Barta bounds for the 4fφ level of PN²¹⁺ at R = 1.5

An electron in ℝ³ has H = −½Δ − 15/r_A − 7/r_B in atomic units, with A and B fixed 1.5 apart. With ξ = (r_A+r_B)/1.5 and η = (r_B−r_A)/1.5, 4fφ is ρ³e^(3iφ)f(ξ)g(η), in cylindrical ρ and φ, where f has no node and g has no node. We enclose its energy E without any integral.

Bounds are rounded outwards (lower ones down, upper ones up). Gaps come from the printed bounds.

The atomic ψ = ρ³e^(3iφ)exp(−(15/4)r_A) has Hψ/ψ = −225/32 − 7/r_B, which has no floor. With both cusps, ρ³e^(3iφ)exp(−(15/4)r_A − (7/4)r_B) has Hψ/ψ = −137/16 − (105/16)cos θ, where AB subtends θ at the electron, so −121/8 ≤ E ≤ −2.

For E = −(8/9)p², 2r_Ar_B(H−E) acts on fg as the sum of
X = −(ξ²−1)∂² − 8ξ∂ + p²(ξ²−1) − 33ξ and Y = −(1−η²)∂² + 8η∂ + p²(1−η²) − 12η.
X's lowest eigenvalue α and Y's lowest β grow with p and cancel at 4fφ, so α + β ≥ 0 at some p proves E ≥ −(8/9)p². By Barta's inequality they lie within the ranges of Xf/f and Yg/g for positive trial functions.

From below, take p = 3.56, t = (ξ−1)/(ξ+1) in [0,1), and f = (ξ+1)^(0.64) e^(−3.56ξ)h(t). Then Xf/f has the term (7.12×4.64 − 33)ξ ≥ 0.0368, and the rest is −7.1168 − 2.3296t − [t(1−t)²h″ + (4 − 14.96t − 3.28t²)h′]/h. Put h = exp(∫v dt) with v = 0.14. That makes the rest
−7.6768 − 0.2548t + 0.4984t² − 0.0196t³,
whose turning and end values are −7.6768 at t = 0, −7.7097 at 0.26 and −7.4528 at 1. Adding the ξ term's 0.0368, α ≥ −7.673.
Put g = exp(∫v dη) with v = 1.66 + 1.14η. Then Yg/g = 12.6736 − 12η − 12.6736η² − (1−η²)(3.8956 + 3.7848η + 1.2996η²) + 8η(1.66 + 1.14η)
= 8.778 − 2.5048η − 0.9576η² + 3.7848η³ + 1.2996η⁴,
whose turning and end values are 7.8400 at η = −1, 9.4215 at −0.43, 7.8405 at 0.50 and 10.4000 at 1. So β ≥ 7.840, α + β ≥ 0.167, and E ≥ −(8/9)(3.56)² ≥ −11.27. Here and below, coefficients are shown rounded, but each step and value uses the exact ones.

From above, take p = 3.515, and f = (ξ+1)^(0.69) e^(−3.515ξ)h(t). Then Xf/f has the term (7.03×4.69 − 33)ξ ≤ −0.0293, and the rest is −7.6107 − 2.5461t − [t(1−t)²h″ + (4 − 14.68t − 3.38t²)h′]/h. Put h = exp(∫v dt) with v = 0.14. That makes the rest
−8.1707 − 0.5105t + 0.5124t² − 0.0196t³,
whose turning and end values are −8.1707 at t = 0, −8.3004 at 0.51 and −8.1884 at 1. Adding the ξ term's −0.0293, α ≤ −8.200.
Put g = exp(∫v dη) with v = 1.99 + 0.53η. Then Yg/g = 12.3552 − 12η − 12.3552η² − (1−η²)(4.4901 + 2.1094η + 0.2809η²) + 8η(1.99 + 0.53η)
= 7.8651 + 1.8106η − 3.9060η² + 2.1094η³ + 0.2809η⁴,
whose turning and end values are 0.3200 at η = −1, 8.1166 at 0.32, 8.0047 at 0.75 and 8.1600 at 1. So β ≤ 8.160, α + β ≤ −0.04, and E ≤ −(8/9)(3.515)² ≤ −10.98.

At p = 3.56, α's floor −7.673 becomes −9.41 without the coefficient 0.14. At p = 3.56, β's floor 7.840 becomes −2.88 without the coefficient 1.66 and −1.28 without the coefficient 1.14. Without (ξ+1)^(0.64), Xf/f would fall like −4.52ξ and give no bound.

Tuning p and the polynomials in the two exponents, of the listed degrees in t and η, gives these bounds on E. It starts from a fit to the finite-difference results below. The slack is how far the floors lie under α and β at the true p.
degrees | lower | upper | gap/(−E) | slack under α, β | time
0, 0 | −24.2 | −8.5 | 142% | 2, 20 | 4 ms
0, 1 | −15.2 | −10.7 | 41% | 2, 8 | 40 ms
1, 2 | −11.21 | −11.01 | 1.8% | 0.004, 0.4 | 80 ms
1, 3 | −11.097 | −11.052 | 0.41% | 0.004, 0.04 | 70 ms
2, 4 | −11.0834 | −11.0817 | 0.015% | 0.0005, 0.0006 | 80 ms
3, 6 | −11.08310 | −11.08296 | 0.0013% | 2×10⁻⁶, 0.0002 | 0.1 s
4, 8 | −11.0830453 | −11.0830368 | 7.7×10⁻⁵% | <10⁻⁶, 2×10⁻⁵ | 0.2 s

Finite differences, uncertified, give E ≈ −11.0830 and α = −β ≈ −8.074. At degree 2, the best Yg/g touches its floor at −1.00 (weight 0.06) and 0.49 (weight 0.94), the weights being the Lagrange multipliers of the search for the highest floor. As a distribution these have ⟨η⟩ = 0.40 and ⟨η²⟩ = 0.29, against the true 0.40 and 0.24.